The order of the levels of a linear potential with an exponential centre

In the continuum in three dimensions, H = −∇² + V(r) (ħ = 1, mass ½), with V(r) = r − 10e^(−r). A level's label starts with its number of radial nodes plus one. In what order do the lowest levels come, and how short a proof does each step have?

Bounds are rounded outwards (lower ones down, upper ones up), and each staircase's heights away from the curve that it bounds, sometimes with an extra margin. Gaps between levels come from the printed numbers.

At a fixed energy ε, the reduced radial function obeys w″ = Qw, with Q = ℓ(ℓ + 1)/r² + (V − ε). By Sturm's theorem its zeros count the sector's levels below ε, and raising Q can only remove zeros. So a staircase above Q can prove that one level is below ε, and a staircase below Q that the next is above. The table lists consecutive levels from a validated integration, with the running number of states, not counting spin. It then gives the uncertified kinetic energy, the gap to the next level, between the middles of their intervals and relative to the lower one's kinetic energy, a separating ε, and the fewest steps found for the two staircases, with at most 60 each and round radii.

level | E between | states | ⟨T⟩ | gap | ε | steps
1s | −1.171 and −1.170 | 1 | 2.12 | 124% | 0.7 | 4 + 3
1p | 1.448 and 1.449 | 4 | 2.34 | 45% | 2 | 11 + 11
2s | 2.503 and 2.504 | 5 | 2.23 | 31% | 3 | 11 + 12
1d | 3.189 and 3.190 | 10 | 2.33 | 27% | 3.5 | 12 + 13
2p | 3.822 and 3.823 | 13 | 2.29 | 27% | 4.3 | 13 + 11
1f | 4.4478 and 4.4479 | 20 | 2.31 | 3.1% | – | none found
3s | 4.5184 and 4.5185 | 21 | 2.33 | 17% | 4.8 | 22 + 31
2d | 4.920 and 4.921 | 26 | 2.40 | 22% | 5.2 | 17 + 5
1g | 5.437 and 5.438 | 35 | 2.36 | – | – | –

Two of these pairs of staircases are written out below. On a step of height ±k², let a be k times its length. Then y = w′/w becomes k(y + k tanh a)/(k + y tanh a) for +k², and k(y − k tan a)/(k + y tan a) for −k². w starts at zero, and the last step adds a zero if it's entered with y < −k. A wall is an infinitely high step, which starts w at zero or ends the count. Each row gives the radius where a step ends, its height (proved in interval arithmetic), a, the new y and the zeros so far. The proof itself uses unrounded a and y.

For 2s < 3, Q = −3 + r − 10e^(−r), and a staircase above Q must give at least two zeros:
r | height | a | y | zeros
0.48 | −8.7 | 1.416 | 0.4609 | 0
0.71 | −7.2 | 0.6172 | −1.286 | 0
0.96 | −5.8 | 0.6021 | −4.647 | 0
1.85 | −2.7 | 1.462 | 0.7902 | 1
2.15 | −2 | 0.4243 | 0.1209 | 1
2.45 | −1.4 | 0.3550 | −0.3061 | 1
2.8 | −0.8 | 0.3130 | −0.6699 | 1
3.2 | −0.2 | 0.1789 | −1.030 | 1
3.9 | 0.7 | 0.5857 | −1.674 | 1
5.5 | 2.5 | 2.530 | 2.487 | 2
∞ | wall | – | – | 2

For 1d > 3, Q = 6/r² − 3 + r − 10e^(−r), and a staircase below Q must give no zeros:
r | height | a | y | zeros
0.55 | 11.61 | 1.874 | 3.572 | 0
0.76 | 3.47 | 0.3912 | 2.489 | 0
0.95 | 0.73 | 0.1623 | 1.788 | 0
1.15 | −0.48 | 0.1386 | 1.244 | 0
1.95 | −1.08 | 0.8314 | 0.04509 | 0
2.2 | −0.9 | 0.2372 | −0.1821 | 0
2.45 | −0.67 | 0.2046 | −0.3691 | 0
2.7 | −0.42 | 0.1620 | −0.5237 | 0
3 | −0.15 | 0.1162 | −0.6756 | 0
3.4 | 0.16 | 0.1600 | −0.8361 | 0
4.1 | 0.58 | 0.5331 | −1.000 | 0
∞ | 1.29 | – | k ≈ 1.136 | 0

For 2p < 4.3, Q = 2/r² − 4.3 + r − 10e^(−r), and a staircase above Q must give at least two zeros:
r | height | a | y | zeros
0.2 | wall | – | ∞ | 0
0.37 | 37.72 | 1.044 | 7.879 | 0
0.54 | 3.78 | 0.3305 | 3.707 | 0
0.73 | −2.72 | 0.3134 | 1.836 | 0
1.25 | −4.63 | 1.119 | −0.9419 | 0
1.6 | −3.93 | 0.6938 | −4.284 | 0
2.65 | −2.07 | 1.511 | 0.5815 | 1
3 | −1.57 | 0.4385 | −0.005047 | 1
3.4 | −1.06 | 0.4118 | −0.4557 | 1
3.9 | −0.47 | 0.3428 | −0.9182 | 1
4.6 | 0.3 | 0.3834 | −1.855 | 1
6.5 | 2.24 | 2.844 | 1.595 | 2
∞ | wall | – | – | 2

For 1f > 4.3, Q = 12/r² − 4.3 + r − 10e^(−r), and a staircase below Q must give no zeros:
r | height | a | y | zeros
0.95 | 6.078 | 2.342 | 2.511 | 0
1.25 | 1.764 | 0.3984 | 1.757 | 0
1.5 | 0.302 | 0.1374 | 1.275 | 0
1.75 | −0.37 | 0.1521 | 0.8945 | 0
2.8 | −0.735 | 0.9002 | −0.08043 | 0
3.1 | −0.578 | 0.2281 | −0.2634 | 0
3.4 | −0.402 | 0.1902 | −0.4190 | 0
3.8 | −0.196 | 0.1771 | −0.5998 | 0
4.3 | 0.107 | 0.1636 | −0.7780 | 0
5.1 | 0.513 | 0.5730 | −0.9302 | 0
∞ | 1.2 | – | k ≈ 1.095 | 0